Building a superpotential for a potential that changes its power in four dimensions, one function at a time

In the continuum in four dimensions, H = −∇² + V(r) (ħ = 1, mass ½), with V(r) = 30r³/(1 + r). Bound the lowest level E with ℓ = 0 and with ℓ = 2 by factorizing H. Errors are relative to the kinetic energy.

Bounds are rounded outwards (lower ones down, upper ones up). Errors come from the printed numbers, unless stated otherwise.

For ℓ = 0 and any φ(r), let A = d/dr − 3/(2r) + φ. On reduced radial functions H = A†A + L, where L = V + φ′ + 3φ/r − φ², so E ≥ inf L (Barta), as A†A ≥ 0. If the solution of Au = 0 has a finite norm and energy, it gives the upper bound ⟨L⟩. Maximizing inf L is a convex problem. Of 33 candidate terms, each step adds the one that does best and can be rounded and proved in interval arithmetic, with near ties going to the shorter formula. A few of the others, picked by rank, are compared with it, using unrounded and uncertified optima. The tables give each step's bounds, L at a few radii, and the time to round and prove the lower bound. Errors are measured from the middle of the node count's interval.

1. Alone, r leaves an error of 5.3%. Using r/√(4 + r²) instead would make it 2.0 times as large, and using r/(4 + r²) instead would make it 3.0 times as large. With φ = 4r, L = 16 − 16r² + 30r³/(1 + r) ≥ 14.21, tightest at r ≈ 0.70. Here u = r^(3/2) exp(−2r²).
2. Adding r/(1 + r²) removes 97% of the error. That gain would be 96% as large with r e^(−r²), under 1% with e^(−r) and under 1% with a constant. With φ = 4.68r − 0.958r/(1 + r²), L = 18.72 − 21.9024r² + 30r³/(1 + r) − 3.832/(1 + r²) + 8.96688r²/(1 + r²) + 0.998236r²/(1 + r²)² ≥ 14.631, tightest at r ≈ 0.49 and 0.93. Here u = r^(3/2) (1 + r²)^(0.479) exp(−2.34r²).
3. Adding r e^(−0.5r) removes 50% of the error. That gain would be 48% as large with r/√(0.04 + r²), under 1% with e^(−r) and under 1% with a constant. With φ = 4.86r − 0.67r/(1 + r²) − 0.53r e^(−0.5r), L = 19.44 − 23.6196r² + 30r³/(1 + r) − 2.12e^(−0.5r) + 0.265r e^(−0.5r) + 5.1516r²e^(−0.5r) − 2.68/(1 + r²) + 6.5124r²/(1 + r²) − 0.2809r²e^(−r) − 0.7102r²e^(−0.5r)/(1 + r²) + 0.8911r²/(1 + r²)² ≥ 14.638, tightest at r ≈ 0.49 and 0.93.
4. Adding e^(−5r) removes 91% of the error. That gain would be 95% as large with 1/r. With φ = 5.096r − 0.294r/(1 + r²) − 1.2227r e^(−0.5r) + 0.0108e^(−5r), φ′ = 5.096 + 0.294(1 + r)(r − 1)/(1 + r²)² + 0.61135(r − 2)e^(−0.5r) − 0.054e^(−5r) and L ≥ 14.64428, tightest at r ≈ 0.59.

A validated node count gives 14.64488982 < E < 14.64488983, with a kinetic energy near 8.20.
step | lower | error | upper | error | L(0.2) | L(0.41) | L(0.64) | L(0.9) | L(1) | time
1 | 14.21 | 5.3% | 14.660 | 0.18% | 15.56 | 14.78 | 14.24 | 14.55 | 15.00 | 8 ms
2 | 14.631 | 0.17% | 14.644930 | 0.00049% | 14.741 | 14.637 | 14.637 | 14.632 | 14.635 | 40 ms
3 | 14.638 | 0.084% | 14.644903 | 0.00016% | 14.6840 | 14.6409 | 14.6410 | 14.6385 | 14.6401 | 90 ms
4 | 14.64428 | 0.0074% | 14.644889875 | 6.1×10⁻⁷% | 14.64439 | 14.64545 | 14.64434 | 14.64467 | 14.64445 | 0.2 s

Refitting without one term multiplies the final unrounded error by 310 (r), 68 (r/(1 + r²)), 22 (r e^(−0.5r)) and 11 (e^(−5r)). At step 4 the dual optimum (uncertified), the lowest-energy distribution that these terms can't rule out, puts probabilities 0.07, 0.73 and 0.20 at r ≈ 0.208, 0.587 and 1.08. Its ⟨r⟩ ≈ 0.659 and ⟨V⟩ ≈ 6.44 compare with the true 0.658 and 6.44.

For ℓ = 2, L = V + φ′ + 7φ/r − φ².

1. Alone, r leaves an error of 2.4%. Using r/√(4 + r²) instead would make it 3.0 times as large, and using r/(4 + r²) instead would make it 4.9 times as large. With φ = 4.3r, L = 34.4 − 18.49r² + 30r³/(1 + r) ≥ 30.9, tightest at r ≈ 0.97. Here u = r^(7/2) exp(−2.15r²).
2. Adding r/√(1 + r²) removes 99% of the error. That gain would be 95% as large with r e^(−r²). With φ = 5.154r − 1.1703r/√(1 + r²), L = 41.232 − 26.563716r² − 9.3624/√(1 + r²) + 12.0634524r²/√(1 + r²) + 30r³/(1 + r) − 1.36960209r²/(1 + r²) + 1.1703r²/(1 + r²)^(3/2) ≥ 31.3045, tightest at r ≈ 0.77 and 1.2. Here u = r^(7/2) exp(1.1703√(1 + r²) − 2.577r²).
3. Adding r e^(−0.5r) removes 47% of the error. That gain would be 75% as large with r e^(−4r²). With φ = 5.157r − 0.76r/√(1 + r²) − 0.4835r e^(−0.5r), φ′ = 5.157 − 0.76/(1 + r²)^(3/2) + 0.24175(r − 2)e^(−0.5r) and L ≥ 31.3072, tightest at r ≈ 0.79 and 1.3.

A validated node count gives 31.3102461 < E < 31.3102462, with a kinetic energy near 17.4.
step | lower | error | upper | error | L(0.4) | L(0.69) | L(0.92) | L(1.2) | L(2) | time
1 | 30.9 | 2.4% | 31.321 | 0.062% | 32.81 | 31.43 | 30.92 | 31.34 | 40.44 | 9 ms
2 | 31.3045 | 0.033% | 31.3102517 | 0.000032% | 31.414 | 31.3068 | 31.3066 | 31.3050 | 31.693 | 60 ms
3 | 31.3072 | 0.018% | 31.3102474 | 7.2×10⁻⁶% | 31.3604 | 31.3091 | 31.3084 | 31.3077 | 31.473 | 0.1 s

At step 2 the dual optimum (uncertified), the lowest-energy distribution that these terms can't rule out, puts probabilities 0.65 and 0.35 at r ≈ 0.767 and 1.24. Its ⟨r⟩ ≈ 0.933 and ⟨V⟩ ≈ 13.9 compare with the true 0.932 and 13.9.

These factorizations alone put the excitation energy between 16.6623 and 16.6660.